Two strictly correlated electrons in a power-law dot with an exponential core

In the continuous plane, two electrons have a density ρ that is the sum of a part ∝ exp(−2r), holding 0.25, and a part ∝ (1 + r²/36)⁻⁴, holding 1.75. Pairs at distance d repel with w = 1/d. V is the least mean repulsion of any plan, a joint distribution of the two positions with density ρ.

Bounds on the repulsion are rounded outwards (lower ones down, upper ones up). Gaps come from the printed numbers.

The distance is at most r₁ + r₂, with equality on opposite sides of the centre. Its mean is therefore at most ∫rρ ≈ 0.25·1 + 1.75·3.534 ≈ 6.435, and as w is falling and convex, V ≥ w(∫rρ) ≥ 0.155. Placing the second electron at −r₁ gives V ≤ ∫ρ/(4r) ≤ 0.340. Convexity also makes it best to match small radii with large ones, since swapping partners brings two distances closer together whenever one pair has both larger radii. With N(r) the mean number within r, the optimal plan has N(r₁) = t and N(r₂) = 2 − t, for t uniform in (0, 1). The two radii meet at r = 2.74.

To bound its energy, cut t into K equal slices. Since w is convex, a pair's mean repulsion in a slice is at least w at its mean distance (Jensen), and at most the chord of w there, drawn across all distances that the positions' ranges allow (w at the least, if they are unbounded). For K = 5, with the chords from unrounded radii:
t | inner radius | outer radius | mean distance | repulsion ≥ | ≤
0 to 0.2 | 0 to 0.776 | 6.18 to ∞ | 0.474 + 8.33 | 0.1135 | 0.1619
0.2 to 0.4 | 0.776 to 1.28 | 4.78 to 6.18 | 1.032 + 5.405 | 0.1553 | 0.1588
0.4 to 0.6 | 1.28 to 1.76 | 3.93 to 4.78 | 1.521 + 4.333 | 0.1708 | 0.1731
0.6 to 0.8 | 1.76 to 2.24 | 3.28 to 3.93 | 1.997 + 3.597 | 0.1787 | 0.1806
0.8 to 1 | 2.24 to 2.74 | 2.74 to 3.28 | 2.483 + 3.004 | 0.1822 | 0.1840

Averaging over the slices, with the last upper bound standing for V in gap/V:
K | V ≥ | V ≤ | gap/V | time
1 | 0.155 | 0.366 | 131% | <0.01 s
2 | 0.158 | 0.212 | 33% | <0.01 s
5 | 0.16010 | 0.17168 | 7.2% | 0.01 s
20 | 0.16102 | 0.16250 | 0.92% | 0.03 s
100 | 0.161189 | 0.161359 | 0.11% | 0.2 s
500 | 0.1612111 | 0.1612335 | 0.014% | 0.9 s

The dual certificate is the Kantorovich potential u, with u′(r) = w′(r + f), where f is the partner's radius, and u(∞) = 0. Then u(r₁) + u(r₂) − w(d) is greatest on the plan, where it equals 0.318, so V = ∫ρu − 0.318. Uncertified values:
r | N(r) | f | w(r + f) | u(r) | u(f)
0.13 | 0.010 | 13.0 | 0.076 | 0.317 | 0.077
0.33 | 0.051 | 8.99 | 0.107 | 0.316 | 0.110
0.64 | 0.150 | 6.76 | 0.135 | 0.311 | 0.142
1 | 0.287 | 5.46 | 0.155 | 0.303 | 0.169
1.4 | 0.450 | 4.54 | 0.168 | 0.293 | 0.193
1.8 | 0.617 | 3.87 | 0.176 | 0.281 | 0.213
2.1 | 0.743 | 3.45 | 0.180 | 0.271 | 0.227
2.5 | 0.907 | 2.98 | 0.182 | 0.258 | 0.242
2.9 | 1.063 | 2.575 | 0.183 | 0.245 | 0.256
3.6 | 1.303 | 1.99 | 0.179 | 0.222 | 0.275
4.8 | 1.603 | 1.27 | 0.165 | 0.186 | 0.296
6.8 | 1.853 | 0.631 | 0.135 | 0.141 | 0.311